Where Temple's bound loses for ¹Σg⁺, ³Σu⁺ and ¹Σu⁺ in C₂¹⁰⁺ at R = 0.3 bohr

Two electrons move in the continuum around fixed nuclei: C(1) and C(2) are a distance R apart, where R = 0.3. In atomic units Ĥ = h₁ + h₂ + 1/r₁₂, with h = −∇²/2 − 6/r_C(1) − 6/r_C(2). Energies omit the nuclear repulsion, 36/0.3 = 120. The point group is D∞h, of whose rotations about the z axis only multiples of 45° are used to sort the states. In each of the sectors ¹Σg⁺ (totally symmetric), ³Σu⁺ (transforming like z) and ¹Σu⁺, the levels are E₀ ≤ E₁ ≤ …, with each multiplet counted once. How is a trial function's residual spread over kinetic energy, and what does weighting it gain?

Bounds are rounded outwards (lower ones and ρ down, upper ones up), and gaps and percentages come from the printed numbers. Gaps, w and w·m are rounded up, and shares of ‖r‖² down.

Certified lower bounds on the levels of h include −41.610 (1σg), −23.481 (1σu), −13.367 (2σg), −9.149 (2σu), −8.384 (3σg) and −4.934 (3σu). Their sums bound the levels of Ĥ, as the repulsion is positive. Bazley's projection, 1/r₁₂ ≥ (Q r₁₂ Q)⁻¹ with Q spanned by the pairs of 37 orbitals, restores part of it:

sector | some low configurations without repulsion | Bazley's E₀ ≥ | Bazley's E₁ ≥
¹Σg⁺ | (1σg)² −83.220, 1σg 2σg −54.977, 1σg 3σg −49.994 | −79.442 | −53.193
³Σu⁺ | 1σg 1σu −65.091, 1σg 2σu −50.759, 1σg 3σu −46.544 | −62.679 | −49.541
¹Σu⁺ | 1σg 1σu −65.091, 1σg 2σu −50.759, 1σg 3σu −46.544 | −61.458 | −49.416

For a normalized ψ of K symmetrized correlated Gaussians, λ = ⟨Ĥ⟩ is an upper bound and r = (Ĥ − λ)ψ is the residual. If λ < ρ ≤ E₁, then (Ĥ − E₀)(Ĥ − ρ) ≥ 0, which gives Temple's E₀ ≥ λ − ‖r‖²/(ρ − λ). Even with half its kinetic energy, h is certified to stay above −61. So with T the electrons' kinetic energy and any s > 0, Ĥ + c ≥ (T + s)/2 for c = 122 + s/2. Dividing the product by Ĥ + c discounts the residual's short wavelengths, and gives the weighted bound E₀ ≥ λ − μ(ρ + c)/(ρ − λ) for a certified μ ≥ 2⟨r|(T + s)⁻¹|r⟩. Both norms are rounded up far enough to cover the rounding of λ.

Both norms come from m(t) = ⟨r|exp(−tT)|r⟩, in which kinetic energies above about 1/t are damped: ‖r‖² = m(0), and μ must be at least 2∫exp(−st)m(t)dt over t > 0. That integrand is convex, so trapezoids overestimate it, and any μ ≥ Σ w·m will do. The weight w is exp(−st) times the lengths of the intervals beside t, with 2/s for the unbounded one. Each sector's first table has m for several bases, and that sum for the largest, all rounded up. Its second compares some smaller bases' gaps with their error, estimated by the height δ of their λ above the best one.

¹Σg⁺ has ρ = −53.2, s = 20 and c = 132:

t | m, K = 8 | m, K = 32 | m, K = 128 | w | w·m
0 | 240 | 42.3 | 8.92 | 5.00×10⁻⁸ | 4.46×10⁻⁷
5×10⁻⁸ | not computed | not computed | 1.14 | 2.00×10⁻⁷ | 2.28×10⁻⁷
2×10⁻⁷ | not computed | not computed | 0.252 | 9.50×10⁻⁷ | 2.40×10⁻⁷
1×10⁻⁶ | not computed | 8.66 | 0.0580 | 4.80×10⁻⁶ | 2.79×10⁻⁷
5×10⁻⁶ | not computed | 3.92 | 0.0156 | 1.90×10⁻⁵ | 2.97×10⁻⁷
2×10⁻⁵ | 67.6 | 1.70 | 0.00541 | 9.50×10⁻⁵ | 5.14×10⁻⁷
0.0001 | 26.6 | 0.440 | 0.00170 | 0.000480 | 8.16×10⁻⁷
0.0005 | 10.8 | 0.101 | 0.000552 | 0.00189 | 1.05×10⁻⁶
0.002 | 2.92 | 0.0261 | 0.000158 | 0.00913 | 1.45×10⁻⁶
0.01 | 0.419 | 0.00318 | 1.70×10⁻⁵ | 0.0393 | 6.69×10⁻⁷
0.05 | 0.0477 | 0.000302 | 6.93×10⁻⁷ | 0.0516 | 3.58×10⁻⁸

The sum is at most 6.03×10⁻⁶. With μ = 6.03×10⁻⁶ and λ = −79.1450519 the gap is 6.03×10⁻⁶·78.8/25.9450519 ≤ 0.0000184, against Temple's 8.92/25.9450519 ≤ 0.344. So E₀ ∈ [−79.1450703, −79.1450519].

K | λ | δ | ‖r‖² | μ | Temple gap/δ | weighted gap/δ
2 | −78.314 | 0.831 | 900 | 1.87 | 43 | 7.1
4 | −78.934 | 0.211 | 583 | 0.524 | 107 | 7.6
8 | −79.110 | 0.0351 | 240 | 0.0900 | 264 | 7.8
16 | −79.1389 | 0.00615 | 150 | 0.0163 | 940 | 8.1
32 | −79.14466 | 0.000392 | 42.3 | 0.00110 | 4159 | 8.5

³Σu⁺ has ρ = −49.55, s = 20 and c = 132:

t | m, K = 8 | m, K = 32 | m, K = 128 | w | w·m
0 | 340 | 58.1 | 8.62 | 2.00×10⁻⁷ | 1.73×10⁻⁶
2×10⁻⁷ | not computed | not computed | 0.402 | 1.00×10⁻⁶ | 4.02×10⁻⁷
1×10⁻⁶ | not computed | not computed | 0.0933 | 4.80×10⁻⁶ | 4.48×10⁻⁷
5×10⁻⁶ | not computed | 7.21 | 0.0297 | 1.90×10⁻⁵ | 5.65×10⁻⁷
2×10⁻⁵ | 151 | 2.60 | 0.0110 | 9.50×10⁻⁵ | 1.05×10⁻⁶
0.0001 | 58.4 | 0.821 | 0.00345 | 0.000480 | 1.66×10⁻⁶
0.0005 | 16.4 | 0.227 | 0.00102 | 0.00189 | 1.93×10⁻⁶
0.002 | 4.85 | 0.0555 | 0.000311 | 0.00913 | 2.84×10⁻⁶
0.01 | 0.869 | 0.00754 | 4.79×10⁻⁵ | 0.0393 | 1.89×10⁻⁶
0.05 | 0.0847 | 0.000641 | 4.03×10⁻⁶ | 0.0516 | 2.08×10⁻⁷

The sum is at most 1.28×10⁻⁵. With μ = 1.28×10⁻⁵ and λ = −62.6279680 the gap is 1.28×10⁻⁵·82.45/13.0779680 ≤ 0.0000807, against Temple's 8.62/13.0779680 ≤ 0.660. So E₀ ∈ [−62.6280487, −62.6279680].

K | λ | δ | ‖r‖² | μ | Temple gap/δ | weighted gap/δ
1 | −58.322 | 4.31 | 1070 | 7.49 | 28 | 16
2 | −61.312 | 1.32 | 919 | 2.56 | 59 | 14
4 | −62.201 | 0.427 | 616 | 0.863 | 114 | 13
8 | −62.554 | 0.0740 | 340 | 0.164 | 353 | 14
16 | −62.617 | 0.0110 | 177 | 0.0263 | 1231 | 15

¹Σu⁺ has ρ = −49.42, s = 20 and c = 132:

t | m, K = 16 | m, K = 64 | m, K = 256 | w | w·m
0 | 163 | 27.7 | 6.87 | 5.00×10⁻⁸ | 3.44×10⁻⁷
5×10⁻⁸ | not computed | not computed | 0.846 | 2.00×10⁻⁷ | 1.70×10⁻⁷
2×10⁻⁷ | not computed | not computed | 0.217 | 9.50×10⁻⁷ | 2.07×10⁻⁷
1×10⁻⁶ | not computed | 3.66 | 0.0481 | 4.80×10⁻⁶ | 2.31×10⁻⁷
5×10⁻⁶ | not computed | 0.929 | 0.0142 | 1.90×10⁻⁵ | 2.70×10⁻⁷
2×10⁻⁵ | 34.1 | 0.278 | 0.00595 | 9.50×10⁻⁵ | 5.66×10⁻⁷
0.0001 | 11.8 | 0.0902 | 0.00201 | 0.000480 | 9.65×10⁻⁷
0.0005 | 3.92 | 0.0232 | 0.000498 | 0.00189 | 9.42×10⁻⁷
0.002 | 1.30 | 0.00523 | 0.000127 | 0.00913 | 1.16×10⁻⁶
0.01 | 0.153 | 0.000536 | 1.46×10⁻⁵ | 0.0393 | 5.74×10⁻⁷
0.05 | 0.00698 | 2.24×10⁻⁵ | 9.87×10⁻⁷ | 0.0516 | 5.10×10⁻⁸

The sum is at most 5.48×10⁻⁶. With μ = 5.48×10⁻⁶ and λ = −61.1168316 the gap is 5.48×10⁻⁶·82.58/11.6968316 ≤ 0.0000387, against Temple's 6.87/11.6968316 ≤ 0.588. So E₀ ∈ [−61.1168703, −61.1168316].

K | λ | δ | ‖r‖² | μ | Temple gap/δ | weighted gap/δ
2 | −59.695 | 1.42 | 871 | 2.67 | 60 | 15
4 | −60.668 | 0.449 | 592 | 0.895 | 117 | 15
8 | −61.028 | 0.0888 | 334 | 0.191 | 324 | 15
16 | −61.100 | 0.0168 | 163 | 0.0379 | 831 | 16
32 | −61.1155 | 0.00133 | 68.6 | 0.00366 | 4410 | 19

At most 2.72 m(t) of ‖r‖² can lie at kinetic energies T < 1/t, so the rest lies higher. That share is shown for the largest basis, using a lower bound on its ‖r‖². The table also gives the factors by which the error and the two norms fall as K grows, and the enclosure's width relative to the ionization energy (the ion's ground energy, from a separate trial function, less this level's upper bound: −41.609 + 79.145 = 37.536 for ¹Σg⁺, −41.609 + 62.627 = 21.018 for ³Σu⁺, −41.609 + 61.116 = 19.507 for ¹Σu⁺).

sector | share of ‖r‖² | K | δ falls by | μ by | ‖r‖² by | width | seconds for the largest basis
¹Σg⁺ | 1 − 2.72·0.252/8.88 ≥ 92% at T > 5000000 | 8 → 32 | 90 | 82 | 5.7 | 0.000049% | 21
³Σu⁺ | 1 − 2.72·0.402/8.59 ≥ 87% at T > 5000000 | 4 → 16 | 39 | 33 | 3.5 | 0.00038% | 19
¹Σu⁺ | 1 − 2.72·0.217/6.81 ≥ 91% at T > 5000000 | 8 → 32 | 67 | 52 | 4.9 | 0.00020% | 63